A lower bound worked in full for H₂SiOH⁺, (4e, 4o)

The model geometry is planar Cs, with these bond lengths in Å: Si–O 1.58; O–H1 0.97; Si–H2 1.47; Si–H3 1.47. Angles: H2–Si–O 113°, H3–Si–O 121°, H1–O–Si 134°. Dihedral: H2–Si–O–H1 180°. H is the Coulomb Hamiltonian of 4 electrons in the 4 natural orbitals of a ¹A′ CASSCF/cc-pVDZ solution, with 10 inner orbitals (9 a′, 1 a″) kept full.

Orbitals (Cs labels; main atomic weights; outer means beyond the valence shells):
1 (a′): σ(O–H1); O 2p 62%, H1 1s 26%
2 (a″): O 2pπ
3 (a″): partly outer O p
4 (a′): σ*(O–H1); H1 1s 59%, O 2p 19%, non-valence 12%

With E_pq = Σ_σ a†_pσ a_qσ, and leaving out the constant energy of the nuclei and inner orbitals, H = Σ h_pq E_pq + ½ Σ (pq|rs)(E_pq E_rs − δ_qr E_ps). The integrals below, rounded to whole millihartrees (mEh), define this finite model, whose lower bounds say nothing about the continuum. Those not related to them by permutation symmetry are zero.
h₁₁ = −3070, h₂₂ = −2625, h₃₃ = −1595, h₄₄ = −1880, h₁₄ = −450, h₂₃ = 559
(11|11) = 802, (22|22) = 668, (33|33) = 555, (44|44) = 796, (11|22) = 601, (11|33) = 530, (11|44) = 770, (22|33) = 589, (22|44) = 581, (33|44) = 526
(12|12) = 38, (13|13) = 19, (14|14) = 206, (23|23) = 165, (24|24) = 21, (34|34) = 29
(11|14) = 135, (11|23) = −186, (12|13) = −18, (12|24) = 19, (12|34) = −29, (13|24) = −19, (13|34) = 18, (14|22) = 167, (14|23) = −117, (14|33) = 154, (14|44) = 121, (22|23) = −201, (23|33) = −170, (23|44) = −195, (24|34) = −19

Enclose its lowest singlet energy E by a trial state and a certificate short enough to check.

Energy bounds are rounded outwards (lower ones down, upper ones up), and floors on eigenvalues and the certificate's constant are rounded down. Gaps come from the printed energies.

The determinant Φ with occupations |2200⟩ has E₀ = 2h₁₁ + 2h₂₂ + (11|11) + (22|22) + 4(11|22) − 2(12|12) = −7592. These orthogonal functions have its spin:
E₃₂E₄₁Φ, with squared norm 4 and coupling to Φ −2(13|24) + 4(14|23) = −430
E₄₁²Φ/2, with coupling to Φ (14|14) = 206, lies −2h₁₁ + 2h₄₄ − (11|11) + (44|44) − 4(11|22) + 4(22|44) + 2(12|12) − 2(24|24) = 2328 above it
E₃₂²Φ/2, with coupling to Φ (23|23) = 165
On Φ and these, H − E₀ has the lower triangle [0; −430, 9346; 206, −410, 2328; 165, −410, 0, 1701]. The coefficients 1, 0.04, −0.08, −0.09 give E ≤ −7592 − 47.8531/1.0209 ≤ −7638.87. Full CI, which is numerically exact, gives E ≤ −7640.712, so the correlation energy E₀ − E is 48.712 mEh.

On 4 electrons, H is a sum over pairs of K = (h + h′)/3 + v, where h and h′ act on the pair's two electrons and v is their repulsion. A singlet has on average 3 singlet and 3 triplet pairs. Each costs at least K's lowest eigenvalue for its spin (the D condition). The normalized pair 11 has 2×(−3070)/3 + 802 = −1244.7, and 12 has (−3070 − 2625)/3 + 601 ± 38. Here are K's blocks, as rounded lower triangles, each with a floor on its eigenvalues that was proved by exact elimination.
Singlet 11, 14, 22, 23, 33, 44: [−1244.7; −21.2, −674.0; 38.0, 26.9, −1082.0; −25.5, −48.0, −20.7, −652.7; 19.0, 25.5, 165.0, 23.1, −508.3; 206.0, −41.0, 21.0, −26.9, 29.0, −457.3] ≥ −1301.0
Singlet 12, 13, 24, 34: [−1259.3; −17.7, −1006.0; 36.0, −146.0, −899.7; −136.0, 22.0, −27.7, −603.3] ≥ −1288.8
Triplet 12, 13, 24, 34: [−1335.3; 18.3, −1044.0; 2.0, 88.0, −941.7; 98.0, 14.0, 10.3, −661.3] ≥ −1350.2
Triplet 14, 23: [−1086.0; −10.0, −982.7] ≥ −1087.0
So E ≥ −3×1301.0 − 3×1350.2 = −7953.6, a gap of 642% of the correlation energy.

Holes give the Q condition. The full shell has the Fock elements F₁₁ = −3070 + 802 + 2×601 − 38 + 2×530 − 19 + 2×770 − 206 = 1271, F₂₂ = −2625 + 668 + 2×601 − 38 + 2×589 − 165 + 2×581 − 21 = 1361, F₃₃ = −1595 + 555 + 2×530 − 19 + 2×589 − 165 + 2×526 − 29 = 2037, F₄₄ = −1880 + 796 + 2×770 − 206 + 2×581 − 21 + 2×526 − 29 = 2414, F₁₄ = 411 and F₂₃ = −537, and the energy tr(h + F) = −2087. Its 4 holes have −F for h and the same repulsion, and form 3 singlet and 3 triplet pairs.
Singlet 11, 14, 22, 23, 33, 44: [−45.3; −2.8, −252.3; 38.0, 26.9, −239.3; −25.5, −48.0, −31.1, −378.7; 19.0, 25.5, 165.0, 12.7, −803.0; 206.0, −22.6, 21.0, −26.9, 29.0, −813.3] ≥ −881.5
Singlet 12, 13, 24, 34: [−238.3; −25.0, −553.7; 49.0, −146.0, −656.3; −136.0, 35.0, −35.0, −928.7] ≥ −957.6
Triplet 12, 13, 24, 34: [−314.3; 11.0, −591.7; −11.0, 88.0, −698.3; 98.0, 1.0, 3.0, −986.7] ≥ −1000.8
Triplet 14, 23: [−664.3; −10.0, −708.7] ≥ −710.9
So E ≥ −2087 − 3×957.6 − 3×1000.8 = −7962.2, a gap of 660%.

Subtracting squares first does better. Let γ_pq = ⟨E_pq⟩ and Γ_pq,rs = Σ_στ ⟨a†_pσ a†_qτ a_sτ a_rσ⟩ = Γ_qp,sr = Γ_rs,pq in a real state, so that ⟨H⟩ = Σ h_pq γ_pq + ½ Σ (pr|qs) Γ_pq,rs. ‖B‖² is ⟨B†B⟩ summed over any spin components, and P†_pq = a†_p↑a†_q↓ + a†_q↑a†_p↓ (one term if p = q).
s₁ = ‖E₁₄ − 0.88E₂₃ + 0.17E₄₁ − 0.15E₃₂‖² = 0.0289γ₁₁ + 0.0225γ₂₂ + 0.7744γ₃₃ + γ₄₄ + 1.0289Γ₁₄,₄₁ + 0.7969Γ₂₃,₃₂ + 0.34Γ₁₁,₄₄ − 0.5992Γ₁₂,₄₃ − 1.811Γ₁₃,₄₂ + 0.264Γ₂₂,₃₃
s₂ = ‖P†₂₂ + 0.12P†₁₁ + 0.09P†₃₃ − 0.05P†₂₃‖² = 1.0275 − 0.0144γ₁₁ − 1.0025γ₂₂ − 0.0106γ₃₃ + 0.109γ₂₃ + 0.0072Γ₁₁,₁₁ + 0.5Γ₂₂,₂₂ + 0.0025Γ₂₃,₂₃ + 0.0025Γ₂₃,₃₂ + 0.00405Γ₃₃,₃₃ + 0.12Γ₁₁,₂₂ − 0.012Γ₁₁,₂₃ + 0.0108Γ₁₁,₃₃ − 0.1Γ₂₂,₂₃ + 0.09Γ₂₂,₃₃ − 0.009Γ₂₃,₃₃
s₃ = ‖E₁₂ − 0.53E₄₃ − 0.22E₁₃ + 0.09E₂₄‖² = γ₂₂ + 0.3293γ₃₃ + 0.0081γ₄₄ − 0.44γ₂₃ + Γ₁₂,₂₁ + 0.0484Γ₁₃,₃₁ + 0.0081Γ₂₄,₄₂ + 0.2809Γ₃₄,₄₃ − 0.44Γ₁₂,₃₁ − 1.06Γ₁₃,₂₄ + 0.2332Γ₁₃,₃₄ + 0.18Γ₁₄,₂₂ − 0.0396Γ₁₄,₃₂ − 0.0954Γ₂₃,₄₄
s₄ = ‖P†₁₄ + 0.12P†₁₁ + 0.02P†₄₄‖² = 2.0148 − 1.0144γ₁₁ − 1.0004γ₄₄ − 0.28γ₁₄ + 0.0072Γ₁₁,₁₁ + Γ₁₄,₁₄ + Γ₁₄,₄₁ + 0.0002Γ₄₄,₄₄ + 0.24Γ₁₁,₁₄ + 0.0024Γ₁₁,₄₄ + 0.04Γ₁₄,₄₄
s₅ = ‖P†₁₁ − 0.12P†₁₄ + 0.1P†₄₄‖² = 1.0388 − 1.0144γ₁₁ − 0.0244γ₄₄ + 0.264γ₁₄ + 0.5Γ₁₁,₁₁ + 0.0144Γ₁₄,₁₄ + 0.0144Γ₁₄,₄₁ + 0.005Γ₄₄,₄₄ − 0.24Γ₁₁,₁₄ + 0.1Γ₁₁,₄₄ − 0.024Γ₁₄,₄₄
s₆ = ‖E₁₃ + 0.26E₁₂ + 0.11E₂₄ + 0.09E₄₃‖² = 0.0676γ₂₂ + 1.0081γ₃₃ + 0.0121γ₄₄ + 0.52γ₂₃ + 0.0676Γ₁₂,₂₁ + Γ₁₃,₃₁ + 0.0121Γ₂₄,₄₂ + 0.0081Γ₃₄,₄₃ + 0.52Γ₁₂,₃₁ + 0.0468Γ₁₃,₂₄ + 0.18Γ₁₃,₃₄ + 0.0572Γ₁₄,₂₂ + 0.22Γ₁₄,₃₂ + 0.0198Γ₂₃,₄₄
s₇ = ‖E₂₄ − 0.9E₁₃ + 0.28E₂₁‖² = 0.0784γ₁₁ + 0.81γ₃₃ + γ₄₄ + 0.56γ₁₄ + 0.0784Γ₁₂,₂₁ + 0.81Γ₁₃,₃₁ + Γ₂₄,₄₂ − 0.504Γ₁₁,₂₃ + 0.56Γ₁₂,₂₄ − 1.8Γ₁₄,₃₂
s₈ = ‖E₂₃ + 0.88E₁₄ + 0.02E₃₂ + 0.02E₄₁‖² = 0.0004γ₁₁ + 0.0004γ₂₂ + γ₃₃ + 0.7744γ₄₄ + 0.7748Γ₁₄,₄₁ + 1.0004Γ₂₃,₃₂ + 0.0352Γ₁₁,₄₄ + 0.0752Γ₁₂,₄₃ + 1.7608Γ₁₃,₄₂ + 0.04Γ₂₂,₃₃

In ⟨H⟩ − 341s₁ − 287s₂ − 181s₃ − 61.9s₄ − 280s₅ − 78s₆ − 60.2s₇ − 138s₈, these coefficients change:
constant: −1.0275×287 − 2.0148×61.9 − 1.0388×280 ≥ −710.48
γ₁₁: −3070 − 0.0289×341 + 0.0144×287 + 1.0144×61.9 + 1.0144×280 − 0.0784×60.2 − 0.0004×138 ≈ −2733.67
γ₂₂: −2625 − 0.0225×341 + 1.0025×287 − 181 − 0.0676×78 − 0.0004×138 ≈ −2531.28
γ₃₃: −1595 − 0.7744×341 + 0.0106×287 − 0.3293×181 − 1.0081×78 − 0.81×60.2 − 138 ≈ −2181.03
γ₄₄: −1880 − 341 − 0.0081×181 + 1.0004×61.9 + 0.0244×280 − 0.0121×78 − 60.2 − 0.7744×138 ≈ −2321.72
γ₁₄: −900 + 0.28×61.9 − 0.264×280 − 0.56×60.2 = −990.3
γ₂₃: 1118 − 0.109×287 + 0.44×181 − 0.52×78 ≈ 1125.8
Γ₁₁,₁₁: 401 − 0.0072×287 − 0.0072×61.9 − 0.5×280 ≈ 258.49
Γ₁₂,₂₁: 38 − 181 − 0.0676×78 − 0.0784×60.2 ≈ −152.99
Γ₁₃,₃₁: 19 − 0.0484×181 − 78 − 0.81×60.2 ≈ −116.52
Γ₁₄,₁₄: 770 − 61.9 − 0.0144×280 ≈ 704.07
Γ₁₄,₄₁: 206 − 1.0289×341 − 61.9 − 0.0144×280 − 0.7748×138 ≈ −317.71
Γ₂₂,₂₂: 334 − 0.5×287 = 190.5
Γ₂₃,₂₃: 589 − 0.0025×287 ≈ 588.28
Γ₂₃,₃₂: 165 − 0.7969×341 − 0.0025×287 − 1.0004×138 ≈ −245.52
Γ₂₄,₄₂: 21 − 0.0081×181 − 0.0121×78 − 60.2 ≈ −41.61
Γ₃₃,₃₃: 277.5 − 0.00405×287 ≈ 276.34
Γ₃₄,₄₃: 29 − 0.2809×181 − 0.0081×78 ≈ −22.47
Γ₄₄,₄₄: 398 − 0.0002×61.9 − 0.005×280 ≈ 396.59
Γ₁₁,₁₄: 270 − 0.24×61.9 + 0.24×280 ≈ 322.34
Γ₁₁,₂₂: 38 − 0.12×287 = 3.56
Γ₁₁,₂₃: −36 + 0.012×287 + 0.504×60.2 ≈ −2.22
Γ₁₁,₃₃: 19 − 0.0108×287 ≈ 15.9
Γ₁₁,₄₄: 206 − 0.34×341 − 0.0024×61.9 − 0.1×280 − 0.0352×138 ≈ 57.05
Γ₁₂,₂₄: 38 − 0.56×60.2 ≈ 4.29
Γ₁₂,₃₁: −36 + 0.44×181 − 0.52×78 = 3.08
Γ₁₂,₄₃: −234 + 0.5992×341 − 0.0752×138 ≈ −40.05
Γ₁₃,₂₄: −58 + 1.06×181 − 0.0468×78 ≈ 130.21
Γ₁₃,₃₄: 36 − 0.2332×181 − 0.18×78 ≈ −20.25
Γ₁₃,₄₂: −234 + 1.811×341 − 1.7608×138 ≈ 140.56
Γ₁₄,₂₂: 38 − 0.18×181 − 0.0572×78 ≈ 0.96
Γ₁₄,₃₂: −38 + 0.0396×181 − 0.22×78 + 1.8×60.2 ≈ 60.37
Γ₁₄,₄₄: 242 − 0.04×61.9 + 0.024×280 ≈ 246.24
Γ₂₂,₂₃: −402 + 0.1×287 = −373.3
Γ₂₂,₃₃: 165 − 0.264×341 − 0.09×287 − 0.04×138 ≈ 43.63
Γ₂₃,₃₃: −340 + 0.009×287 ≈ −337.42
Γ₂₃,₄₄: −38 + 0.0954×181 − 0.0198×78 ≈ −22.28
Sharing each, unrounded, among its equal moments gives new integrals, and a new K.
Singlet 11, 14, 22, 23, 33, 44: [−1305.47; −5.48, −1298.77; 3.56, 0.68, −1306.52; −1.57, 1.18, 1.39, −1228.00; 15.90, 25.46, 43.63, 26.76, −901.34; 57.05, −59.30, 21.00, −15.75, 29.00, −754.64] ≥ −1311.81
Singlet 12, 13, 24, 34: [−1306.98; 3.17, −1224.76; 4.09, 135.39, −1078.28; −39.03, −21.17, −26.37, −997.39] ≥ −1311.83
Triplet 12, 13, 24, 34: [−1000.99; 0.09, −991.71; 0.19, −5.18, −995.06; 1.03, 0.93, 11.63, −952.44] ≥ −1001.02
Triplet 14, 23: [−663.35; −59.18, −736.97] ≥ −769.86
So E ≥ −710.48 − 3×1311.83 − 3×1001.02 = −7649.03, a gap of 17%, and with the short trial state −7649.03 ≤ E ≤ −7638.87.

What each square buys, with the weights optimized afresh each time:
square | E ≥ with those up to it | E ≥ with all but it
s₁ | −7866 | −7754.4
s₂ | −7856 | −7730.4
s₃ | −7682.5 | −7773.2
s₄ | −7675.0 | −7664.5
s₅ | −7665.0 | −7672.2
s₆ | −7662.4 | −7664.9
s₇ | −7655.4 | −7661.1
s₈ | −7648.9 | −7655.4

A semidefinite program over all squares of aa, a†a† and a†a (DQG) certifies −7641.731 (a gap of 2.1%, in 0.08 s). Adding T1 and T2′, the sums of two squares of cubic operators whose three-electron terms cancel, gives −7640.808 (a gap of 0.20%, in 0.1 s).